Spectral gap of a quantum graph with 13 vertices and 18 wires

The wires are AC, AE, BE, BK, CE, DF, DG, DH, EF, FG, FI, GH, HJ, IJ, IL, JM of length 1; AB, CD of length 2. The Hamiltonian is −d²/dx², with ψ continuous and outgoing slopes that add up to zero at each vertex, so λ₁ = 0. Bound the gap λ₂. Then enclose the next levels.

Bounds are rounded outwards (lower ones down, upper ones up). Percentages and ratios come from the printed bounds.

Cutting BK, IL or JM disconnects the graph, so rearrangement compares it only with an interval of the same length 20 (Nicaise): λ₂ ≥ π²/400 ≥ 0.0246.

From above, take ψ linear on each wire, with A = 8, B = 11, C = 6, D = −4, E = 6, F = −3, G = −5, H = −7, I = −8, J = −9, K = 12, L = −9, M = −10.

wire | ℓ | ∫ψ′² | ∫ψ | ∫ψ²
AB | 2 | 9/2 | 19 | 182
AC | 1 | 4 | 7 | 148/3
AE | 1 | 4 | 7 | 148/3
BE | 1 | 25 | 17/2 | 223/3
BK | 1 | 1 | 23/2 | 397/3
CD | 2 | 50 | 2 | 56/3
CE | 1 | 0 | 6 | 36
DF | 1 | 1 | −7/2 | 37/3
DG | 1 | 1 | −9/2 | 61/3
DH | 1 | 9 | −11/2 | 31
EF | 1 | 81 | 3/2 | 9
FG | 1 | 4 | −4 | 49/3
FI | 1 | 25 | −11/2 | 97/3
GH | 1 | 4 | −6 | 109/3
HJ | 1 | 4 | −8 | 193/3
IJ | 1 | 1 | −17/2 | 217/3
IL | 1 | 1 | −17/2 | 217/3
JM | 1 | 1 | −19/2 | 271/3
all | 20 | 441/2 | −1 | 999

With its mean removed, λ₂ ≤ (441/2)/(999 − (−1)²/20) = 4410/19979 ≤ 0.2208.

On all such functions, ∫ψ′² − 0.21∫ψ² has the diagonal (2.22, 2.22, 2.22, 3.15, 3.72, 3.72, 2.79, 2.79, 2.79, 2.79, 0.93, 0.93, 0.93) and the off-diagonals −1.035 for ℓ = 1 and −0.57 for ℓ = 2. Of its pivots 2.22, 2.07, 1.70, 2.96, 0.649, 1.02, −0.712, 12.4, 3.21, 2.62, 0.609, 0.385, 0.076, one is negative, so these functions' gap exceeds 0.21. The rest of a general ψ vanishes at the vertices, adds its energy without a cross term, and costs at least π²/4. By Cauchy–Schwarz, 1/λ₂ ≤ 1/0.21 + 4/π², so λ₂ ≥ 0.1935. Dividing the wires into equal elements, the same two arguments give:

length | nodes | lower | upper | width/upper | time
1 | 15 | 0.2120 | 0.2168 | 2.2% | 2 ms
1/2 | 35 | 0.2127 | 0.2139 | 0.56% | 3 ms
1/4 | 75 | 0.21285 | 0.21315 | 0.14% | 4 ms
1/8 | 155 | 0.212896 | 0.212969 | 0.034% | 20 ms

On a wire of length ℓ, a solution of energy k² is fixed by its end values, which allows an exact count. The number of levels below k² is Σ⌊kℓ/π⌋ plus the number of negative Gaussian pivots of the vertex matrix with diagonal Σ cot kℓ and off-diagonals −1/sin kℓ.

Here every kℓ is below π, so only the pivots count.

k | pivots, A to M | count
0.46142 | 4.78, 4.45, 3.65, 6.36, 1.22, 1.32, −7.22, 13.0, 6.67, 5.37, 1.24, 0.786, 2.7×10⁻⁵ | 1
0.46143 | 4.78, 4.45, 3.65, 6.36, 1.22, 1.32, −7.23, 13.0, 6.67, 5.37, 1.24, 0.786, −0.00017 | 2

The count alone gives 0.2129084 ≤ λ₂ ≤ 0.2129177, and its lower bound is 8.7 times the first one.

The same count encloses the next levels, here beside Friedlander's lower bound (nπ/40)² and the levels ((n − 1)π/20)² of an interval, which are no bound in general.

n | Friedlander | interval | lower | upper
3 | 0.0555 | 0.0987 | 0.6548 | 0.6549
4 | 0.0986 | 0.222 | 0.9829 | 0.9830
5 | 0.154 | 0.395 | 1.086 | 1.087
6 | 0.222 | 0.617 | 1.707 | 1.708
7 | 0.302 | 0.888 | 2.018 | 2.020
8 | 0.394 | 1.21 | 2.624 | 2.626
9 | 0.499 | 1.58 | 3.406 | 3.407
10 | 0.616 | 2.00 | 3.722 | 3.723
11 | 0.746 | 2.47 | 3.840 | 3.841
12 | 0.888 | 2.99 | 5.009 | 5.010